Weighted clusters for the spin-1 bilinear-biquadratic model on the simplex-decorated square lattice, J = (1, 1, 1), b = −2

Spins 1 sit on the infinite square lattice with every site replaced by a fully connected group of sites, one for each of its bonds. Its 2D cell has four sites (A1 to A4), and A2(0,−1) is A2 shifted by (0,−1) cells. Each cell's eight bonds form three symmetry classes:
class 1, J₁ = 1: A1–A3, A1–A4, A2–A3, A2–A4 (making squares)
class 2, J₂ = 1: A1–A2, A3–A4 (making dimers)
class 3, J₃ = 1: A1–A2(0,−1), A3–A4(1,0) (making dimers)
H = Σ J [Sᵢ·Sⱼ + b (Sᵢ·Sⱼ)²] counts each bond once, with b = −2 and ħ = 1. Bound the ground-state energy per site, e.

Bounds are rounded outwards (lower ones down, upper ones up). Gaps and percentages come from the printed numbers.

Let c₁, c₂, c₃ be the means of ⟨S·S⟩ over each class and q₁, q₂, q₃ those of ⟨(S·S)²⟩ over each class. Then e = c₁ + 0.5 c₂ + 0.5 c₃ − 2q₁ − q₂ − q₃. One bond has S·S = −2, −1, 1 at total spin 0, 1, 2, with levels −10, −3, −1. Term by term, e ≥ −2 × 10 = −20.0000.

Any state bounds e from above. These repeat a unit along the given cell vectors, perhaps with commuting or disjoint gates on top, so that interval arithmetic can evaluate them on the infinite lattice.
optimized unit | repeated by | e ≤
four unentangled spins | (1,0) (0,1) | −8 + 10⁻⁶
one 8-site cluster | (1,1) (1,−1) | −10.3900
one 8-site cluster joined by two 3-site and one 2-site gate | (1,0) (0,2) | −10.4418

For Anderson's cluster bound, spread one cell's total couplings, 4 for c₁, 2 for c₂, 2 for c₃, −8 for q₁, −4 for q₂ and −4 for q₃, over the matching terms in a cluster, to make an operator W. Averaged over its symmetry copies, ⟨W⟩ = 4e in the ground state, so e ≥ λ/4 for its lowest eigenvalue λ. The weights can be tuned, and other terms added with weights that cancel over equivalent places, since neither changes that average. These are five of 26 clusters tried with tuned weights, each the best trade-off of bound and simplicity in its size range, except IV, picked as a weaker contrast:
I, A1 with its four neighbours: A1, A2(0,−1), A2, A3, A4
II, a class-1 bond with its four neighbours: A1, A3, A2, A4, A2(0,−1), A4(1,0)
III, a tetrahedron with its four neighbours: A1, A2, A3, A4, A1(0,1), A2(0,−1), A3(−1,0), A4(1,0)
IV, a class-2 bond with its four neighbours and two further sites: A1, A2, A3, A4, A1(0,1), A2(0,−1), A1(0,−1), A2(0,1)
V, a class-3 bond with its six neighbours and two further sites: A1, A2(0,−1), A2, A1(0,−1), A1(0,1), A2(0,−2), A3, A4, A3(0,−1), A4(0,−1)

The table has certified lower bounds on e, with the number of free weights in brackets. The gap is from a row's best bound to the best trial state's energy, relative to 5.1085, that state's depth below the infinite-temperature energy −16/3.
cluster | sites | bonds by class | equal weights | tuned weights | added pair terms | added four-site terms | gap | seconds
I | 5 | 4+2+1 | −11.8986 | −11.0325 (4) | none free | none free | 12% | 0.2
II | 6 | 4+2+2 | −11.5658 | −10.9782 (4) | −10.9757 (6) | −10.9751 (12) | 10% | 0.3
III | 8 | 4+2+4 | −10.9105 | none free | none free | none free | 9.2% | 0.1
IV | 8 | 4+4+2 | −12.1761 | −10.9591 (4) | −10.9261 (6) | none free | 9.5% | 1
V | 10 | 8+4+3 | −11.4109 | −10.8140 (6) | −10.8091 (10) | not run | 7.2% | 10
On V, tuned weights close 62% of the gap from −11.4109 and added pair terms 0.51%.

Number the sites of V from 1 to 10. Each row's terms share its weight evenly.
for | terms | equal weight | mean in a ground state of that W | tuned weight
c₁ | 1–7, 1–8, 2–9, 2–10 | 2 | −0.221 | −0.59
c₁ | 3–7, 3–8, 4–9, 4–10 | 2 | −0.174 | 4.59
c₂ | 1–3, 2–4 | 1 | −0.403 | −1.04
c₂ | 7–8, 9–10 | 1 | −1.457 | 3.04
c₃ | 1–2 | 2/3 | −1.320 | 1.94
c₃ | 3–5, 4–6 | 4/3 | −1.656 | 0.06
q₁ | 1–7, 1–8, 2–9, 2–10 | −4 | 2.001 | −8.62
q₁ | 3–7, 3–8, 4–9, 4–10 | −4 | 1.876 | 0.62
q₂ | 1–3, 2–4 | −2 | 1.907 | −6.05
q₂ | 7–8, 9–10 | −2 | 3.457 | 2.05
q₃ | 1–2 | −4/3 | 3.140 | −2.66
q₃ | 3–5, 4–6 | −8/3 | 3.556 | −1.34
Equal weights let q₂ be 1.907 on 1–3 but 3.457 on the equivalent 7–8. Tuning gives these two terms the weights −3.0 and 1.0, and both means become 2.324 in a mixture of the tuned W's lowest states. For total Sᶻ = 0, 1, 2, 3, 4, W's lowest levels are −43.2563, −43.1410, −43.1410, −42.5138, −41.7331, and no other sector goes below the least of them. With these rounded weights, interval Cholesky factorization proves W ≥ −43.2563, so e ≥ −10.8141. The table's −10.8140 comes from a separate certificate, with the weights tuned to seven decimals.

That optimum still tells apart operators that the lattice makes equivalent. Added terms equalize the set below, the best of up to four tried, using one of the four further free weights.
added terms | mean beforehand | weight
S·S on 1–4, 2–3 | 0.080 | 0.404
S·S on 1–5, 2–6 | 0.009 | −0.404
The twelve earlier weights are now −0.946, 4.946, −1.001, 3.001, 2.14, −0.14, −9.112, 1.112, −6.036, 2.036, −2.608, −1.392. With this rounding, W ≥ −43.2421, so e ≥ −10.8106, a gain of 0.0035. The table's −10.8091 comes from a separate certificate, with all ten free weights tuned to seven decimals.

The best lower bound is the table's entry for V with added pair terms, whose certificate isn't printed. So −10.8091 ≤ e ≤ −10.4418, which is 2.4418 to 2.8091 below the unentangled state's −8. Diagonalizing 12 sites with periods (1,1) (1,−2) gives an uncertified −10.7347.
uncertified mean | optimum of cluster V | best trial state | difference × coefficient in e
c₁ | −0.6012 | −0.6673 | −0.0661
c₂ | −0.4483 | −0.6293 | −0.0905
c₃ | −0.7582 | −0.1590 | 0.2996
q₁ | 2.4695 | 2.6444 | −0.3498
q₂ | 2.3075 | 2.6073 | −0.2998
q₃ | 2.3580 | 1.4845 | 0.8735
The last column adds up to 0.3669, which differs from cluster V's gap of 0.3673 owing to rounding.

Reusing cluster III, without added terms, at other values of b gives these bounds, beside some of its uncertified means:
b | e ≥ | q₁ | q₂ | q₃
−3.5 | −18.1897 | 2.43 | 2.43 | 2.42
−3 | −15.7602 | 2.43 | 2.43 | 2.44
−2.5 | −13.3333 | 2.41 | 2.41 | 2.46
−1.5 | −8.4955 | 2.36 | 2.36 | 2.54
−1 | −6.0978 | 2.29 | 2.29 | 2.65
0 | −1.5766 | 1.68 | 1.68 | 2.99
Used as a trial state at another b, the original ground state has energy e + (q₁ + 0.5 q₂ + 0.5 q₃)(b + 2), which can't be below that row's bound. Since e ≤ −10.4418, b = 0 gives q₁ + 0.5 q₂ + 0.5 q₃ ≥ (−1.5766 + 10.4418)/2 ≥ 4.432 and b = −3.5 gives q₁ + 0.5 q₂ + 0.5 q₃ ≤ (−18.1897 + 10.4418)/(−1.5) ≤ 5.166.